Beyond T2 with three-electron density matrices: the nitrate ion (NO₃⁻), (8e, 8o)

The model geometry is planar D3h, with these bond lengths in Å: each N–O 1.24. H is the Coulomb Hamiltonian of 8 electrons in the 8 natural orbitals of a ¹A₁ CASSCF/cc-pVDZ solution, with 12 inner orbitals (6 a₁, 1 a₂, 1 b₁, 4 b₂) kept full. This finite model is defined by its integrals in double precision, and its lower bounds say nothing about the continuum.

Orbitals (C2v labels; main atomic weights):
1 (a₁): σ(N–O2, N–O3); O2/O3 2p 47%, N 2s 42%
2 (b₂): σ(N–O2, N–O3); O2/O3 2p 56%, N 2p 41%
3 (a₁): σ(N–O1); O1 2p 52%, N 2p 35%
4 (b₁): π(N–O1); O1 2p 69%, N 2p 30%
5 (b₁): π*(N–O); N 2p 46%, O2/O3 2p 24%
6 (a₁): σ*(N–O1); O1 2p 36%, N 2s 26%, N 2p 19%
7 (a₁): σ*(N–O2, N–O3); O2/O3 2p 40%, N 2p 24%, N 2s 18%
8 (b₂): σ*(N–O2, N–O3); N 2p 41%, O2/O3 2p 37%

The determinant Φ with occupations |22220000⟩ lies at −278.9276 hartree. E is H's lowest singlet eigenvalue, in millihartree (mEh) from there, and −E will be called the correlation energy. How much of the gap that the two-electron conditions leave do the four three-electron conditions close, and which of them matter?

Energy bounds are rounded outwards (lower ones down, upper ones up). The gaps and percentages that follow come from the printed numbers, except the last sentence's shares, which are rounded to add up to 100%.

⟨H⟩ is linear in the one- and two-electron density matrices (the moments), so its minimum under conditions that every state obeys is a lower bound, here certified in interval arithmetic. The minimizing moments are called the optimum. With annihilators a, occupations n = a†a and their total N, ⟨B†B⟩ ≥ 0 for any linear combination B of monomials aa (D), a†a† (Q) or a†a (G). For aaa (T1) or a†aa (T2), the three-electron terms cancel in ⟨B†B + BB†⟩ ≥ 0. The moments are spin-invariant, and obey the sum rules ⟨X(N − 8)⟩ = ⟨XS_z⟩ = 0 for X = 1 or a†a.

Full CI (492 ¹A₁ functions) gives a state Ψ with the leading weights |22220000⟩ 0.948, |22111100⟩ 0.012, |22202000⟩ 0.011, |22020200⟩ 0.0051, |11220011⟩ 0.0049, |20220002⟩ 0.0035. Ψ proves E ≤ −126.1988 and is numerically exact, so a lower bound's gap to that is its own slack. With two-electron moments alone:
conditions | E ≥ | gap | gap over −E | seconds
DQG | −141.58 | 15.3812 | 12% | 0.2
DQG+T1 | −130.13 | 3.9312 | 3.1% | 0.3
DQG+T1+T2 | −126.687 | 0.4882 | 0.39% | 2.0

T1 and T2 each ask only that a sum of two squares be positive. With three-electron moments as further unknowns, each square can be held positive alone: ⟨B†B⟩ ≥ 0 for B of type aaa (D3) and a†a†a† (Q3), which add up to T1, and a†aa (E3) and a†a†a (F3), which add up to T2. The sum rules, now also with X = a†a†aa, tie the 56 electron triples to the 28 pairs. The unknowns grow from 352 to 4,488, and the new conditions are matrices of these sizes, by spatial symmetry.
operators | a₁ | a₂ | b₁ | b₂
D3, Q3, spin 1/2 | 52 | 32 | 42 | 42
D3, Q3, spin 3/2 | 12 | 16 | 14 | 14
E3, F3, spin 1/2 | 160 | 96 | 128 | 128
E3, F3, spin 3/2 | 64 | 48 | 56 | 56

Each line below adds some of them to DQG+T1+T2. An eigenvalue is the least value of a condition's mean square over B with coefficients of norm 1, and the last column has those below −10⁻⁵ of the conditions left out, at the optimum found. That optimum is uncertified. Its three-electron moments do not enter ⟨H⟩ and need not be unique, so one violated inequality can sometimes be mended at no cost, even where the whole condition cannot.
added | E ≥ | gap over −E | share of the DQG+T1+T2 gap closed | seconds | eigenvalues
D3 and Q3 | −126.687 | 0.39% | 0% | 66 | E3 −0.0031, F3 −0.0031
E3 | −126.3251 | 0.10% | 74% | 60 | Q3 −0.0011, F3 −0.0015
F3 | −126.3315 | 0.11% | 73% | 60 | D3 −0.0013, Q3 −0.00001, E3 −0.0018
E3 and F3 | −126.2310 | 0.026% | 93% | 67 | –
all four | −126.2299 | 0.025% | 94% | 83 | –

With D3 and Q3, the optimum violates E3, for example on orbitals 2 [σ(N–O2, N–O3)], 5 [π*(N–O)] and 6 [σ*(N–O1)]. Take B₁ = a†₂↓a₆↑a₅↓ and B₂ = a†₂↓a₆↓a₅↑.
rounded mean of | Ψ | optimum
B₁†B₁ = (1−n₂↓)n₅↓n₆↑ = n₅↓n₆↑ − n₂↓n₅↓n₆↑ | 0.00009 | 0.00002
B₂†B₂ = (1−n₂↓)n₅↑n₆↓ | 0.00009 | −0.00001
B₁†B₂ = (1−n₂↓)a†₅↓a†₆↑a₆↓a₅↑ | −0.00002 | 0.00008
The last column's −0.00001 for B₂ is already impossible, and the cross term makes it worse. For B = B₁ − B₂, ⟨B†B⟩ = 0.00002 − 0.00001 − 2×0.00008 = −0.00015, against 0.00022 in Ψ. T2 lets this pass, because the optimum's ⟨BB†⟩ is about 1.9, which makes up for it. Imposing this 2×2 block alone gains next to nothing.

With E3, the optimum violates F3, for example on orbitals 1, 2 [σ(N–O2, N–O3)], 3 [σ(N–O1)], 4 [π(N–O1)], 5 [π*(N–O)] and 6 [σ*(N–O1)]. Take B₁ = a†₅↑a†₆↑a₂↓, B₂ = a†₃↑a†₄↑a₂↓ and B₃ = a†₁↑a†₂↑a₄↓.
rounded mean of | Ψ | optimum
B₁†B₁ = n₂↓(1−n₅↑)(1−n₆↑) = n₂↓ − n₂↓n₅↑ − n₂↓n₆↑ + n₂↓n₅↑n₆↑ | 0.9585 | 0.9584
B₂†B₂ = n₂↓(1−n₃↑)(1−n₄↑) | 0.0025 | 0.0025
B₃†B₃ = (1−n₁↑)(1−n₂↑)n₄↓ | 0.0003 | 0.0003
B₁†B₂ = n₂↓a†₃↑a†₄↑a₆↑a₅↑ | 0.0438 | 0.0438
B₁†B₃ = a†₂↓a₆↑a₅↑a†₁↑a†₂↑a₄↓ = a†₁↑a†₂↑a†₂↓a₆↑a₅↑a₄↓ | 0.0000 | 0.0000
B₂†B₃ = a†₂↓a₄↑a₃↑a†₁↑a†₂↑a₄↓ = a†₁↑a†₂↑a†₂↓a₄↓a₄↑a₃↑ | 0.0000 | 0.0011
For B = B₁ − 15B₂ + 16B₃, the last column gives ⟨B†B⟩ = 0.9584 + 225×0.0025 + 256×0.0003 − 30×0.0438 + 32×0.0000 − 480×0.0011 = −0.2443, against 0.2838 in Ψ. T2 lets this pass, because the optimum's ⟨BB†⟩ is about 7.2, which makes up for it. Imposing this 3×3 block alone gains next to nothing.

With F3, the optimum violates E3, for example on orbitals 3 [σ(N–O1)], 4 [π(N–O1)], 5 [π*(N–O)], 6 [σ*(N–O1)] and 7, 8 [σ*(N–O2, N–O3)]. Take B₁ = a†₈↓a₄↑a₃↑, B₂ = a†₈↓a₆↑a₅↑ and B₃ = a†₅↓a₈↑a₇↑.
rounded mean of | Ψ | optimum
B₁†B₁ = n₃↑n₄↑(1−n₈↓) = n₃↑n₄↑ − n₃↑n₄↑n₈↓ | 0.9599 | 0.9598
B₂†B₂ = n₅↑n₆↑(1−n₈↓) | 0.0024 | 0.0024
B₃†B₃ = (1−n₅↓)n₇↑n₈↑ | 0.0003 | 0.0003
B₁†B₂ = (1−n₈↓)a†₃↑a†₄↑a₆↑a₅↑ | 0.0438 | 0.0439
B₁†B₃ = a†₃↑a†₄↑a₈↓a†₅↓a₈↑a₇↑ = −a†₃↑a†₄↑a†₅↓a₈↓a₈↑a₇↑ | 0.0000 | 0.0000
B₂†B₃ = a†₅↑a†₆↑a₈↓a†₅↓a₈↑a₇↑ = a†₅↑a†₅↓a†₆↑a₈↓a₈↑a₇↑ | 0.0000 | −0.0012
For B = B₁ − 14B₂ − 15B₃, the last column gives ⟨B†B⟩ = 0.9598 + 196×0.0024 + 225×0.0003 − 28×0.0439 − 30×0.0000 − 420×0.0012 = −0.2355, against 0.2714 in Ψ. T2 lets this pass, because the optimum's ⟨BB†⟩ is about 6.2, which makes up for it. Imposing this 3×3 block alone gives E ≥ −126.3313, closing 0.2% of the gap of that rung.

The optima can be compared with Ψ. In this selection, n with no arrow counts both spins, and S is an orbital's spin.
rounded mean of | Ψ | all four | DQG+T1+T2 | DQG
n₁ | 1.983 | 1.983 | 1.983 | 1.977
n₂ | 1.979 | 1.979 | 1.979 | 1.976
n₃ | 1.970 | 1.970 | 1.969 | 1.968
n₄ | 1.960 | 1.960 | 1.960 | 1.954
n₅ | 0.040 | 0.040 | 0.041 | 0.046
n₆ | 0.030 | 0.030 | 0.030 | 0.033
n₇ | 0.020 | 0.020 | 0.020 | 0.023
n₈ | 0.018 | 0.018 | 0.019 | 0.022
a†₅↑a†₅↓a₄↓a₄↑ | −0.106 | −0.106 | −0.106 | −0.111
a†₆↑a†₆↓a₃↓a₃↑ | −0.072 | −0.072 | −0.073 | −0.082
a†₈↑a†₈↓a₂↓a₂↑ | −0.060 | −0.060 | −0.060 | −0.068
S₄·S₅ | −0.009 | −0.009 | −0.009 | −0.008
S₃·S₆ | −0.009 | −0.009 | −0.009 | −0.009

So −126.2299 ≤ E ≤ −126.1988. The three-electron conditions divide the gap by about 0.4882/0.0311 = 16, for 42 times the run time. What is left is the sum of the certificate's squares in Ψ. In the one found, before rounding, F3 holds 48%, E3 holds 47%, Q3 holds 3% and the others 2%.